The third electron miniband of an InGaAs-based superlattice with five layers in 19.5 nm

At zero in-plane momentum, an electron's envelope u(z) has H = −(d/dz) p (d/dz) + V, with p = (38.1/m) meV nm² for a relative mass m. These model layers repeat without end:

layer | material | d (nm) | V (meV) | m
1 | In0.52Al0.48As | 1 | 520 | 0.075
2 | In0.53Ga0.47As | 8 | 0 | 0.043
3 | InP | 2.5 | 240 | 0.08
4 | In0.52Al0.48As | 1 | 520 | 0.075
5 | In0.53Ga0.47As | 7 | 0 | 0.043

Enclose miniband 3 for all Bloch vectors, in meV.

All bounds are rounded outwards (lower ones down, upper ones up). Widths, gaps and percentages come from the printed bounds.

A free (Neumann) cut lets u jump, so it can only lower the levels. A hard (Dirichlet) one forces u = 0, and can only raise them. Neither leaves any dependence on the Bloch vector. Cutting all five interfaces leaves boxes with levels V + p(jπ/d)², from j = 0 if free and j = 1 if hard. Here p ≈ 508.0, 886.0, 476.3, 508.0, 886.0 and pπ²/d² ≈ 5014, 136.6, 752.1, 5014, 178.5. Rounded outwards, the free levels start 0, 0, 136, 178 and the hard ones 137, 179, 547, 714.

Cutting through the middles of layers 1 and 4 leaves two wells.

between layers | lowest free levels ≥ | lowest hard levels ≤
1 and 4 | 45.5, 200.7, 403.8 | 69.1, 281.0, 592.5
4 and 1 | 48.0, 246.0 | 118.5, 479.4

Sorted, these put miniband 3 in [200.7, 281.0] and miniband 4 above 246.0, which doesn't separate them.

Each level is certified by a count. A layer's solution with end values u and w gives ⟨H − E⟩ = a(u² + w²) − 2buw, where q = √(|E − V|/p), a = pq cot qd and b = pq/sin qd (hyperbolic if E < V). Adding these forms gives an exact Schur complement, a cyclic matrix in which neighbouring interfaces couple by −b (the last by +b if u is antiperiodic). So the levels below E number Σ ⌊qd/π⌋, over layers with E > V, plus that matrix's negative pivots (Wittrick–Williams).

By Floquet theory the bottom of miniband 3 is the third periodic level. At E = 215.4, with p and q unrounded in the later columns:

layer | E − V | q | qd | a | b
1 | −304.6 | 0.7743 | 0.774 | 605.69 | 460.57
2 | 215.4 | 0.4931 | 3.944 | 421.89 | −607.33
3 | −24.6 | 0.2273 | 0.568 | 210.57 | 180.62
4 | −304.6 | 0.7743 | 0.774 | 605.69 | 460.57
5 | 215.4 | 0.4931 | 3.451 | 1364.82 | −1433.04

From the interface before layer 1, the diagonal is 1970.51, 1027.58, 632.46, 816.26, 1970.51 and the corner entry 1433.04. These rounded entries have pivots 1971, 920, 232, 675, 1.7, of the same signs as the exact ones, so the count is 2 + 0 = 2 and the bottom is above 215.4.

The top of miniband 3 is the third antiperiodic level. At E = 239:

layer | E − V | q | qd | a | b
1 | −281 | 0.7437 | 0.744 | 598.385 | 464.022
2 | 239 | 0.5194 | 4.155 | 286.901 | −542.289
3 | −1 | 0.0458 | 0.115 | 191.333 | 190.084
4 | −281 | 0.7437 | 0.744 | 598.385 | 464.022
5 | 239 | 0.5194 | 3.636 | 854.610 | −970.630

From the interface before layer 1, the diagonal is 1452.995, 885.286, 478.234, 789.718, 1452.995 and the corner entry −970.630. These rounded entries have pivots 1453, 737, 79.3, 334, −2.4, of the same signs as the exact ones, so the count is 2 + 1 = 3 and the top is below 239.

Bisecting on the same count gives the levels for each choice of cut:

cut at | bottom ≥ | top ≤ | excess over the last row's width | time
every interface | 136 | 547 | 1647% | –
every barrier | 200.7 | 281.0 | 241% | 0.3 s
middle of layer 1 only | 204.0 | 271.8 | 188% | 75 ms on average
middle of layer 2 only | 95 | 247 | 546% | –
middle of layer 3 only | 208.4 | 254.1 | 94% | –
middle of layer 4 only | 215.22 | 239.64 | 3.8% | –
middle of layer 5 only | 89 | 301 | 801% | –
no cut | 215.46 | 238.98 | – | 41 ms

The free cut in layer 1 loses about 11 at the bottom. Adding γu² just after it and subtracting γu² just before it changes nothing in the uncut crystal, but makes the bound 211.96 at γ = 85, 215.46 at γ = 170 and 190.32 at γ = 340 meV nm. These γ are chosen from the uncut crystal's edge state, as about half, once and twice its p(du/dz)/u ≈ 170 there.

With no cut, the bottom is also at most 215.47 and the top at least 238.97, so the width lies in [23.50, 23.52]. Miniband 2 ends in [87.80, 87.81], so the gap below lies in [127.65, 127.67]. Miniband 4 starts in [312.38, 312.39], so the gap above lies in [73.40, 73.42].